Landau levels with both Rashba and Dresselhaus coupling

An electron in the continuum plane has H = ½π² + 0.4(σ_xπ_y − σ_yπ_x) + 0.1(σ_xπ_x − σ_yπ_y), with π = p + (−y, x) for a field B = 2, Pauli matrices σ and ħ = m = e = 1. With n the Landau index, the parity (−1)ⁿσ_z is conserved. Enclose E, the third Landau level of parity +1.

Bounds, including intermediate ones, are rounded outwards (lower ones down, upper ones up). Relative gaps and percentages come from the printed numbers.

The state (n, σ_z) has energy 2(n + ½). The Rashba term joins (n, ↑) to (n + 1, ↓), with the squared element 2·2·0.4²(n + 1) = 0.64(n + 1). The Dresselhaus term joins (n, ↓) to (n + 1, ↑), with 0.04(n + 1). The sector is a chain with energies aᵢ and bonds bᵢ from i to i + 1:
i | n, spin | aᵢ | bᵢ²
0 | 0, ↑ | 1 | 0.64
1 | 1, ↓ | 3 | 0.08
2 | 2, ↑ | 5 | 1.92
3 | 3, ↓ | 7 | 0.16
4 | 4, ↑ | 9 | 3.2
5 | 5, ↓ | 11 | 0.24
6 | 6, ↑ | 13 | 4.48
7 | 7, ↓ | 15 | 0.32

Cutting the chain gives upper bounds. For lower bounds, Cauchy–Schwarz trades each bond b of the tail for shifts −w and −b²/w of its two sites. If the tail then stays above ε, there are at most as many levels below ε as negative pivots dᵢ = aᵢ − ε − bᵢ²/dᵢ₊₁.

Keep 3 sites, with w alternating between 0.74 and 0.041 from b₂ on. Site 3 becomes 7 − 0.041 − 1.92/0.74 ≥ 4.36, and site 4 becomes 9 − 0.74 − 0.16/0.041 ≥ 4.35. Every two sites these rise by 2.3 and 2.0. At ε = 4.33:
  d₂ = 0.67 − 0.74 ≈ −0.0700
  d₁ = −1.33 + 0.08/0.0700 ≈ −0.18714
  d₀ = −3.33 + 0.64/0.18714 ≈ 0.090
With two negative pivots, E ≥ 4.33. The plain cut at ε = 5.05 has
  d₂ = −0.05
  d₁ = −2.05 + 0.08/0.0500 ≈ −0.450
  d₀ = −4.05 + 0.64/0.450 ≈ −2.6
With three negative pivots, E ≤ 5.05.

Keep 6 sites, with w alternating between 0.03 and 0.43 from b₅ on. Site 6 becomes 13 − 0.43 − 0.24/0.03 ≥ 4.5700000, and site 7 becomes 15 − 0.03 − 4.48/0.43 ≥ 4.5513953. Every two sites these rise by 1.3 and 1.0. At ε = 4.3380042:
  d₅ = 6.6619958 − 0.03 ≈ 6.6319958
  d₄ = 4.6619958 − 3.2/6.6319958 ≈ 4.17948645
  d₃ = 2.6619958 − 0.16/4.17948645 ≈ 2.6237135847
  d₂ = 0.6619958 − 1.92/2.6237135847 ≈ −0.06979139323
  d₁ = −1.3380042 + 0.08/0.06979139323 ≈ −0.191731052
  d₀ = −3.3380042 + 0.64/0.191731052 ≈ 0.0000049
With two negative pivots, E ≥ 4.3380042. The plain cut at ε = 4.3380084 has
  d₅ = 6.6619916
  d₄ = 4.6619916 − 3.2/6.6619916 ≈ 4.18165476
  d₃ = 2.6619916 − 0.16/4.18165476 ≈ 2.623729235
  d₂ = 0.6619916 − 1.92/2.623729235 ≈ −0.069791228
  d₁ = −1.3380084 + 0.08/0.069791228 ≈ −0.19173254
  d₀ = −3.3380084 + 0.64/0.19173254 ≈ −0.000025
With three negative pivots, E ≤ 4.3380084.

In exact arithmetic, with gaps relative to the cyclotron energy 2:
sites | first w | lower | upper | relative gap | seconds
3 | 0.74 | 4.33 | 5.05 | 0.36 | 0.03
4 | 0.039 | 4.3378 | 4.3459 | 0.0041 | 0.03
5 | 0.49 | 4.33798 | 4.33883 | 4.3e-4 | 0.03
6 | 0.03 | 4.3380042 | 4.3380084 | 2.1e-6 | 0.03
8 | 0.027 | 4.33800433376 | 4.33800433429 | 2.7e-10 | 0.03

The eigenstate's weights on sites 0 to 5 are about 0.0026, 0.0452, 0.7429, 0.2072, 0.0019 and 1.4e-4 (uncertified). They give ⟨σ_z⟩ ≈ 0.495. Second-order perturbation theory from site 2 gives 5 + 0.08/2 − 1.92/2 ≈ 4.080, which is below the best lower bound by 13% of 2.

The first three levels of each parity:
parity | level | lower | upper
+1 | 1 | 0.71715 | 0.71716
+1 | 2 | 3.22438 | 3.22439
+1 | 3 | 4.33800 | 4.33801
−1 | 1 | 0.97652 | 0.97653
−1 | 2 | 2.50700 | 2.50701
−1 | 3 | 5.39940 | 5.39941
The ground level has parity +1, and the first gap lies between 0.25936 and 0.25938.